A particle in a polyomino of 13 squares

· A B C D
E F G H I
J K L · ·
M · · · ·

A to M are unit squares. Bound the lowest eigenvalue λ of the continuum −∇² in the lettered region, with ψ = 0 on its walls. How is the kinetic energy shared between the directions?

Bounds, including the ranges in percent, are rounded outwards (lower ones down, upper ones up). Gaps and those ranges come from the printed bounds.

Enlarging the region lowers λ, so the enclosing 5×4 box gives λ ≥ π²(1/25 + 1/16) ≥ 1.011. Rounding it into a disc of the same area 13 also lowers it (Faber–Krahn), so λ ≥ 2.4048²π/13 ≥ 1.397. Along a wall-to-wall chord of length ℓ, the kinetic energy is at least π²/ℓ² per unit probability. Summed over the axis-parallel chords through a point, 1/ℓ² is 1/25 + 1/9 = 34/225 in E, F and G; 1/16 + 1/9 = 25/144 in A and B; 1/9 + 1/9 = 2/9 in J, K and L; 1/25 + 1/4 = 29/100 in H and I; 1/16 + 1/4 = 5/16 in C and D; 1/9 + 1 = 10/9 in M. So λ ≥ 34π²/225 ≥ 1.491.

The inscribed 4×2 rectangle ABCDFGHI gives λ ≤ 5π²/16 ≤ 3.085. A better trial state mixes the normalized ground states of three rectangles, each extended by zero: u₁ on ABCDFGHI (4×2, level 3.085), u₂ on ABFGKL (2×3, level 3.565) and u₃ on EFGJKL (3×2, level 3.565). Where they overlap, (∫uᵢuⱼ, ∫∇uᵢ·∇uⱼ) is (0.486, 0.834) for u₁u₂; (0.140, −0.385) for u₁u₃; (0.656, 1.44) for u₂u₃. These are rounded to the safe side, and ψ = 10u₁ + 4u₂ + 7u₃ has ∫ψ² ≥ 260.216 and ∫|∇ψ|² ≤ 633.685, so λ ≤ 2.436.

Hersch's method gives each shared edge its own number p, and adds p∫ψ² over that edge to the energy on one side and −p∫ψ² on the other, which changes nothing in total. Each square then separates into intervals with these Robin coefficients at their ends (∞ at walls), and λ is at least the lowest square's level. The table gives each interval's two coefficients and its ground state, with rounded constants and coordinates measured within the square, and adds up the exact levels, each rounded down.

square | x ends: ground state | y ends: ground state | level ≥
A | (∞, −0.3): sin(1.35x) | (−0.9, ∞): sin(0.542(1−y)) | 1.829 + 0.294 = 2.123
B | (0.3, 0.4): cos(0.812x − 0.35) | (−0.5, ∞): sin(1.17(1−y)) | 0.659 + 1.358 = 2.017
C | (−0.4, 1.1): sin(0.459(1−x) + 0.39) | (−0.3, ∞): sin(1.35(1−y)) | 0.210 + 1.829 = 2.039
D | (−1.1, ∞): sinh(0.553(1−x)) | (0, ∞): cos(πy/2) | −0.307 + 2.467 = 2.160
E | (∞, −1.3): sinh(0.978x) | (0.4, ∞): sin(1.79(1−y)) | −0.956 + 3.206 = 2.250
F | (1.3, 0): cos(0.943(1−x)) | (0.4, 0.9): cos(1.06y − 0.36) | 0.889 + 1.129 = 2.018
G | (0, 1): cos(0.860x) | (1, 0.5): cos(1.14y − 0.72) | 0.740 + 1.291 = 2.031
H | (−1, 1.1): sinh(0.985(1−x) + 1.4) | (∞, 0.3): sin(1.74y) | −0.970 + 3.032 = 2.062
I | (−1.1, ∞): sinh(0.553(1−x)) | (∞, 0): sin(πy/2) | −0.307 + 2.467 = 2.160
J | (∞, −0.5): sin(1.17x) | (2.8, −0.4): sin(0.834y + 0.29) | 1.358 + 0.695 = 2.053
K | (0.5, 0.1): cos(0.734x − 0.60) | (∞, −0.4): sin(1.26y) | 0.538 + 1.598 = 2.136
L | (−0.1, ∞): sin(1.50(1−x)) | (∞, −1): y | 2.263
M | (∞, ∞): sin(πx) | (∞, −2.8): sinh(2.78y) | 9.869 − 7.720 = 2.149

Hence λ ≥ 2.017, set by B. Subdividing tightens this. Each row below uses the optimal p on its grid for the lower bound, and Rayleigh–Ritz with piecewise biquadratic functions for the upper one. Graded parts grow as 1:3:5:… from both ends.

parts per side | numbers p | functions | lower | upper | gap/upper | time
1 | 17 | 35 | 2.068 | 2.256 | 8.3% | 7 ms
2 equal | 86 | 173 | 2.141 | 2.236 | 4.2% | 20 ms
4 equal | 380 | 761 | 2.185 | 2.228 | 1.9% | 40 ms
8 equal | 1592 | 3185 | 2.206 | 2.226 | 0.90% | 0.1 s
8 graded | 1592 | 3185 | 2.213 | 2.224 | 0.49% | 0.1 s
16 graded | 6512 | 13025 | 2.2204 | 2.2234 | 0.13% | 0.7 s

The certificate's 2.017 closes 72% of the gap between the chords' 1.491 and the upper bound 2.2234.

Let T be the ground state's kinetic energy along the x axis. Multiplying that term by t is the same as dividing lengths along the axis by √t, and the new level is at most 2.2234 + (t − 1)T.

t | lower | upper | hence
0.25 | 1.4951 | 1.4974 | T ≤ 0.972
0.64 | 1.9140 | 1.9181 | T ≤ 0.860
0.81 | 2.0641 | 2.0687 | T ≤ 0.839
1.21 | 2.3773 | 2.3828 | T ≥ 0.732
1.44 | 2.5413 | 2.5472 | T ≥ 0.722
4 | 4.0966 | 4.1058 | T ≥ 0.624

With 2.2204 ≤ λ ≤ 2.2234, T is 32% to 38% of λ along x (the best trial state has 35.3%).